The magnetization curve of the spin-½ Ising–Heisenberg bond-alternating chain

Each cell n ∈ ℤ has spins aₙ and bₙ of length ½ (ħ = 1), and

H = H₀ − h Sᶻ_total, with H₀ = Σₙ [aᶻₙbᶻₙ + 2 bₙ·aₙ₊₁].

Bound M, the ground state's Sᶻ per cell, for h ≥ 0.

Bounds on energies, M and h are rounded outwards (lower ones down, upper ones up). Widths come from the printed bounds.

Let e(h) be the ground-state energy per cell. At h = 1.8, the translates of

K = 0.2 aᶻ₁bᶻ₁ + 0.5 aᶻ₂bᶻ₂ + 0.3 aᶻ₃bᶻ₃ + b₁·a₂ + b₂·a₃ − 0.9 aᶻ₂ − 0.9 aᶻ₃ − 0.9 bᶻ₁ − 0.9 bᶻ₂

add up to H. The cluster also holds a₄, which this operator leaves free but the sectors count. The lowest sectors of K begin at −1.514 for total Sᶻ = −3/2 (21 states), −1.5179 for −½ (35), −1.5179 for ½ (35) and −1.514 for 3/2 (21). So e(1.8) ≥ −1.5179.

Below, L ≤ e comes in the same way from clusters of up to eleven spins, with optimized weights. These are separate certificates, which are not printed, and L(1.8) = −1.51571 improves on the bound from K. A matrix-product state with ⟨H₀⟩ ≤ ε and magnetization m (both rounded safely) gives e ≤ U = ε − hm, rounded up. Reversing all spins shows that M ≥ 0 for h > 0. A ground state at h is a trial state at h′, so (h′ − h)M ≤ U(h) − L(h′), and the best h′ on each side gives the last column. A cluster certificate proves M = 1 for h > 2.501.

h | ε | m | U | L | proved M
0 | −1.51568 | 0 | −1.51568 | −1.51571 | within ±0.00002
0.2 | −1.51568 | 0 | −1.51568 | −1.51571 | 0 to 0.00002
0.4 | −1.51568 | 0 | −1.51568 | −1.51571 | 0 to 0.00003
0.6 | −1.51568 | 0 | −1.51568 | −1.51571 | 0 to 0.00003
0.8 | −1.51568 | 0 | −1.51568 | −1.51571 | 0 to 0.00003
1 | −1.51568 | 0 | −1.51568 | −1.51571 | 0 to 0.00004
1.2 | −1.51568 | 0 | −1.51568 | −1.51571 | 0 to 0.00005
1.4 | −1.51568 | 0 | −1.51568 | −1.51571 | 0 to 0.00008
1.6 | −1.51568 | 0 | −1.51568 | −1.51571 | 0 to 0.00015
1.8 | −1.51568 | 0 | −1.51568 | −1.51571 | 0 to 0.040
2 | −1.02264 | 0.25 | −1.52264 | −1.52362 | 0.03 to 0.39
2.2 | −0.49999 | 0.5 | −1.59999 | −1.60001 | 0.38 to 0.51
2.4 | −0.49999 | 0.5 | −1.69999 | −1.70001 | 0.49 to 0.76
2.6 | 0.75 | 1 | −1.85 | −1.85 | 1

The trial energy −1.51568 exceeds L(1.8) by at most 0.00003, so M ≤ 0.00003/(1.8 − h) below 1.8. For 0 < h ≤ 1.35, this keeps M within 0 to 0.00007. The trial state at h = 0 has, averaged over n, ⟨aᶻₙbᶻₙ⟩ = −0.032 and ⟨bₙ·aₙ₊₁⟩ = −0.742.

The trial energy −0.49999 − 0.5h exceeds L(2.2) by at most 0.00002 and L(2.4) by at most 0.00002, so 0.5 − 0.00002/(h − 2.2) ≤ M ≤ 0.5 + 0.00002/(2.4 − h) in between. For 2.25 ≤ h ≤ 2.35, this keeps M within 0.49960 to 0.50040, where 1/2 is 1/2 of saturation. The trial state at h = 2.2 has, averaged over n, ⟨aᶻₙ⟩ = 0.250, ⟨bᶻₙ⟩ = 0.250, ⟨aᶻₙbᶻₙ⟩ = 0.000 and ⟨bₙ·aₙ₊₁⟩ = −0.250.

At h = 1, the rows 0 and 1.8 give (−1.51571 + 1.51568)/1 ≤ M ≤ (−1.51568 + 1.51571)/0.8. That interval depends on the cluster (a run of sites in the order a₁, b₁, a₂, …) as follows. The row a₁…a₄ beats the −1.5179 of K on the same cluster, because K has simple weights in place of the optimal ones.

best of up to three clusters of each length, by the sum of both L | L(0) | L(1.8) | M(1) | width, as a part of saturation | time
a₁b₁a₂ | −1.531 | −1.537 | 0 to 0.027 | 2.7% | 0.02 s
a₁…b₂ | −1.531 | −1.531 | 0 to 0.020 | 2.0% | 0.04 s
a₁…a₃ | −1.5176 | −1.5176 | 0 to 0.0024 | 0.24% | 0.05 s
a₁…b₃ | −1.5176 | −1.5176 | 0 to 0.0024 | 0.24% | 0.06 s
a₁…a₄ | −1.51599 | −1.51599 | 0 to 0.00039 | 0.039% | 0.1 s
a₁…b₄ | −1.51599 | −1.51599 | 0 to 0.00039 | 0.039% | 0.4 s
a₁…a₅ | −1.51575 | −1.51575 | 0 to 0.00009 | 0.0090% | 0.7 s
a₁…b₅ | −1.51575 | −1.51575 | 0 to 0.00009 | 0.0090% | 2 s
first table (up to 11 spins) | −1.51571 | −1.51571 | 0 to 0.00004 | 0.0040% | 3 s

The rounded table can't prove an exactly flat plateau, but it limits how wide one can be. A state of magnetization M has ⟨H₀⟩ ≥ L + hM for every row of the first table. To be a ground state it must lie at or below every trial energy, which is possible only between the fields listed here for chosen values of M, and in any case not beyond the saturation bound 2.501.

M | ⟨H₀⟩ ≥ | lowest h | highest h
0 | −1.51571 | 0 | (−1.02264 + 1.51571)/0.25 ≤ 1.98
1/2 | −0.50001 | (−0.50001 + 1.02264)/(0.5 − 0.25) ≥ 2.09 | (0.75 + 0.50001)/(1 − 0.5) ≤ 2.51